Local energies of the spin-½ Heisenberg two-leg ladder with a field along z

Each cell n ∈ ℤ has spins aₙ and bₙ of length ½ (ħ = 1), and

H = Σₙ [aₙ·aₙ₊₁ + bₙ·bₙ₊₁ + 0.5 aₙ·bₙ − 0.5 (aᶻₙ + bᶻₙ)].

Bound the ground-state energy per cell, e, by Barta's inequality with Jastrow functions.

Bounds are rounded outwards (lower ones down, upper ones and ⟨H⟩ up), but a fraction's decimal after ≈ is rounded to the nearest. Gaps come from the printed bounds.

Turning a₁, b₂, a₃, b₄, … by π about z leaves no positive off-diagonal element. The ground state is then nonnegative, so for any ψ > 0, e is an average of the local energy Hψ/ψ per cell over configurations, and at least its minimum. A pattern lists the sites in the order a₁, b₁, a₂, … and repeats.

For ψ = 1 the local energy is 0.125 on ↑↑, 1.125 on ↓↓, −0.875 on ↑↑↑↓, −1.375 on ↑↑↓↓, −1.875 on ↑↓↓↑ and −29/24 on ↑↑↑↓↓↑, and a search of all patterns finds nothing lower than −1.875.

For ψ = Πₙ u^(2 aᶻₙbᶻₙ) v^(2 bᶻₙaᶻₙ₊₁), lowering aᶻₙ and raising aᶻₙ₊₁ multiplies ψ by u^(−2bᶻₙ + 2bᶻₙ₊₁) v^(−2bᶻₙ₋₁ + 2bᶻₙ); lowering bᶻₙ and raising bᶻₙ₊₁, by u^(−2aᶻₙ + 2aᶻₙ₊₁) v^(−2aᶻₙ₊₁ + 2aᶻₙ₊₂); lowering aᶻₙ and raising bᶻₙ, by v^(−2bᶻₙ₋₁ + 2aᶻₙ₊₁) (with the values before the move).

pattern | local energy | at u = 7/6, v = 9/7
↑↑ | 0.125 | 0.1250
↑↓ | 0.375 − 0.25v² | −0.0383
↓↓ | 1.125 | 1.1250
↑↑↑↓ | −0.875 | −0.8750
↑↑↓↓ | −0.375 − u⁻²v² | −1.5895
↑↓↓↑ | −0.625 − 0.25v⁻² − u²v⁻² | −1.59962
↑↑↓↑↑↓ | −13/24 − (1/3)(v² + u²) | −1.5464

Each piece of the local energy depends on at most five consecutive spins, so a configuration is a path through overlapping words, and the lowest is a cycle. The table shows a few, including the lowest from a search of them all, the pattern ↑↓↓↑, so e ≥ −1.5997.

For ψ = Πₙ u^(2 aᶻₙbᶻₙ) v^(2 (aᶻₙaᶻₙ₊₁ + bᶻₙbᶻₙ₊₁)), lowering aᶻₙ and raising aᶻₙ₊₁ multiplies ψ by u^(−2bᶻₙ + 2bᶻₙ₊₁) v^(−2aᶻₙ₋₁ + 2aᶻₙ₊₂); lowering bᶻₙ and raising bᶻₙ₊₁, by u^(−2aᶻₙ + 2aᶻₙ₊₁) v^(−2bᶻₙ₋₁ + 2bᶻₙ₊₂); lowering aᶻₙ and raising bᶻₙ, by v^(−2aᶻₙ₋₁ + 2bᶻₙ₋₁ − 2aᶻₙ₊₁ + 2bᶻₙ₊₁).

pattern | local energy | at u = 7/8, v = 3/4
↑↑ | 0.125 | 0.1250
↑↓ | 0.375 − 0.25v⁻⁴ | −0.4151
↓↓ | 1.125 | 1.1250
↑↑↑↓ | −0.375 − 0.5v² | −0.6563
↑↑↓↓ | −0.375 − u⁻²v² | −1.1097
↑↓↓↑ | −0.625 − 0.25v⁴ − u²v² | −1.1348
↑↑↑↑↓↓ | −5/24 − (2/3)u⁻² | −1.0791
↑↓↑↓↓↑↓↑ | −0.375 − 0.5u²v⁻² | −1.0556

With words of seven spins, the search finds no cycle below the pattern ↑↓↓↑, so e ≥ −581/512 ≈ −1.1348.

A matrix-product state of bond dimension 32 gives e ≤ −0.986. Each row below optimizes one factor for every product of z components of its type, but for the conserved total, whose factor affects only ⟨H⟩ and is tuned for that. Distances count places in the order above. The factors printed above were simplified, so a row of the same type can do better. A gap is the distance to −0.986 as a fraction of |e| ≈ 0.986.

products | factors | e ≥ | gap | some lowest patterns | ⟨H⟩ in ψ | time without ⟨H⟩
one site | 1 | −1.875 | 90% | ↑↓↓↑ | −0.67499 | 0.01 s
pairs, distance ≤ 1 | 3 | −1.592 | 61% | ↑↑↓↓, ↑↓↓↑, ↑↑↓↑↑↓ | −0.562 | 0.01 s
pairs, distance ≤ 2 | 5 | −1.106 | 12% | ↑↓↓↑, ↑↓↑↓↓↑↓↑ | −0.902 | 0.03 s
pairs, distance ≤ 3 | 7 | −1.103 | 12% | ↑↑↓↓, ↑↓↓↑, ↑↓↑↓↓↑↓↑ | −0.896 | 0.03 s
pairs, distance ≤ 4 | 9 | −1.086 | 10% | ↑↑↓↓, ↑↓↓↑, ↑↑↑↑↓↓↓↓ | −0.926 | 0.09 s
pairs, distance ≤ 5 | 11 | −1.081 | 9.6% | ↑↓, ↓↑, ↑↑↓↓ | −0.923 | 0.4 s
pairs, distance ≤ 6 | 13 | −1.062 | 7.7% | ↑↓, ↓↑, ↑↓↓↑ | not computed | 2 s
degree ≤ 4, distance ≤ 2 | 7 | −1.106 | 12% | ↑↓↓↑, ↑↓↑↓↓↑↓↑ | −0.902 | 0.03 s
degree ≤ 4, distance ≤ 3 | 15 | −1.099 | 11% | ↑↓↓↑, ↑↑↑↑↓↓↓↓, ↑↑↑↓↓↑↓↓ | −0.901 | 0.1 s

So local energies and that state give −1.062 ≤ e ≤ −0.986. The lower bound comes from the optimized factors of the row “pairs, distance ≤ 6”, by a separate certificate that is not printed. For comparison, locally translation-invariant density matrices on eight spins give e ≥ −1.051 (0.2 s). Altogether, with those density matrices, −1.051 ≤ e ≤ −0.986.